Anticommutation bounds for the XY model in a field on a 10-site fragment of the simple cubic lattice

With Pauli matrices X, Y, Z on 10 sites, H is the sum of
4XᵢXⱼ − YᵢYⱼ on i–j = 1–2, 1–3, 1–5, 2–4, 2–6, 3–4, 3–7, 4–8, 5–6, 5–7, 6–8, 7–8, 8–9, 8–10
−2Zᵢ on every site
Bound its lowest eigenvalue E₀.

Bounds, including those on the stars' eigenvalues, are rounded outwards (lower ones down, upper ones up). Percentages come from the printed bounds.

The 38 terms alone give E₀ ≥ −14×4 − 14×1 − 10×2 = −90. If strings P anticommute in pairs, (Σ cP)² = Σ c². Split H into such groups, and add up their minima:
  4X₁X₂ − Y₂Y₄ − 2Z₂ ≥ −√21
  −Y₁Y₂ + 4X₁X₃ ≥ −√17
  −Y₁Y₃ + 4X₁X₅ − 2Z₁ ≥ −√21
  −Y₁Y₅ + 4X₅X₇ − 2Z₅ ≥ −√21
  4X₂X₄ − Y₃Y₄ − 2Z₄ ≥ −√21
  4X₂X₆ − Y₅Y₆ ≥ −√17
  −Y₂Y₆ + 4X₅X₆ − 2Z₆ ≥ −√21
  4X₃X₄ − Y₃Y₇ − 2Z₃ ≥ −√21
  4X₃X₇ − Y₅Y₇ − 2Z₇ ≥ −√21
  4X₄X₈ − Y₇Y₈ ≥ −√17
  −Y₄Y₈ + 4X₆X₈ ≥ −√17
  −Y₆Y₈ + 4X₈X₉ ≥ −√17
  4X₇X₈ − Y₈Y₁₀ − 2Z₈ ≥ −√21
  −Y₈Y₉ − 2Z₉ ≥ −√5
  4X₈X₁₀ − 2Z₁₀ ≥ −√20
So E₀ ≥ −8×√21 − 5×√17 − √5 − √20 ≥ −63.985.

Halving some terms between two groups does better:
  4X₁X₂ − Y₁Y₅ − 2Z₁ ≥ −√21
  −Y₁Y₂ + 2X₂X₆ − Z₂ ≥ −√6
  4X₁X₃ − Y₃Y₇ − Z₃ ≥ −√18
  −Y₁Y₃ + 4X₃X₄ − Z₃ ≥ −√18
  4X₁X₅ − Y₅Y₇ − Z₅ ≥ −√18
  4X₂X₄ − Y₄Y₈ − Z₄ ≥ −√18
  −Y₂Y₄ + 2X₂X₆ − Z₂ ≥ −√6
  −Y₂Y₆ + 4X₆X₈ − Z₆ ≥ −√18
  −Y₃Y₄ + 2X₄X₈ − Z₄ ≥ −√6
  4X₃X₇ − Y₇Y₈ − 2Z₇ ≥ −√21
  2X₄X₈ − Y₈Y₉ − Z₈ ≥ −√6
  4X₅X₆ − Y₆Y₈ − Z₆ ≥ −√18
  −Y₅Y₆ + 4X₅X₇ − Z₅ ≥ −√18
  4X₇X₈ − Y₈Y₁₀ − Z₈ ≥ −√18
  4X₈X₉ − 2Z₉ ≥ −√20
  4X₈X₁₀ − 2Z₁₀ ≥ −√20
So E₀ ≥ −2×√21 − 4×√6 − 8×√18 − 2×√20 ≥ −61.849.

Or split H into stars, each with the field on a site and half of each of its bonds. Their lowest eigenvalues are at least −6.425 for {1…7}, −10.276 for {8} and −3.202 for {9,10}, so E₀ ≥ −61.655.

From above, take a stabilizer state with X₁X₂ = X₁X₃ = X₁X₅ = X₂X₄ = X₂X₆ = X₃X₇ = X₄X₈ = X₈X₉ = X₈X₁₀ = −1. Then X₃X₄ = X₁X₂·X₁X₃·X₂X₄ = −1, X₅X₆ = X₁X₂·X₁X₅·X₂X₆ = −1, X₅X₇ = X₁X₃·X₁X₅·X₃X₇ = −1, X₆X₈ = X₂X₄·X₂X₆·X₄X₈ = −1 and X₇X₈ = X₁X₂·X₁X₃·X₂X₄·X₃X₇·X₄X₈ = −1. The other 24 terms average 0, as each anticommutes with one of these (Y₁Y₂ with X₁X₃, Y₁Y₃ with X₁X₂, Y₁Y₅ with X₁X₂, Y₂Y₄ with X₁X₂, Y₂Y₆ with X₁X₂, Y₃Y₄ with X₁X₃, Y₃Y₇ with X₁X₃, Y₄Y₈ with X₂X₄, …). So E₀ ≤ −14×4 = −56.

Diagonalization certifies −58.74831 ≤ E₀ ≤ −58.74830. Relative to that upper bound, the groups are 5.3% off, the stars 4.9% and the stabilizer state 4.7%. A moment bound minimizes ⟨H⟩ requiring only ⟨O†O⟩ ≥ 0, for O in the span of 1 and:
  the 30 single Paulis (47 moments after symmetry): E₀ ≥ −70.001, 19% off
  the 38 terms, knowing only which anticommute (Lovász): E₀ ≥ −61.377, 4.5% off
  the terms, with their true products (120 moments): E₀ ≥ −60.832, 3.5% off
  + all strings on a site or bond (355 moments, 0.3 s): E₀ ≥ −58.917, 0.29% off
  + products of touching terms (767 moments, 3 s): E₀ ≥ −58.767, 0.032% off
  + products of any two terms (2881 moments, 190 s): E₀ ≥ −58.7485, <0.001% off

Uncertified means of each type of term:
term | Lovász | last relaxation | a ground state
XX | −0.913 | −0.949 | −0.949
YY | 0.250 | 0.070 | 0.070
Z | 0.337 | 0.231 | 0.231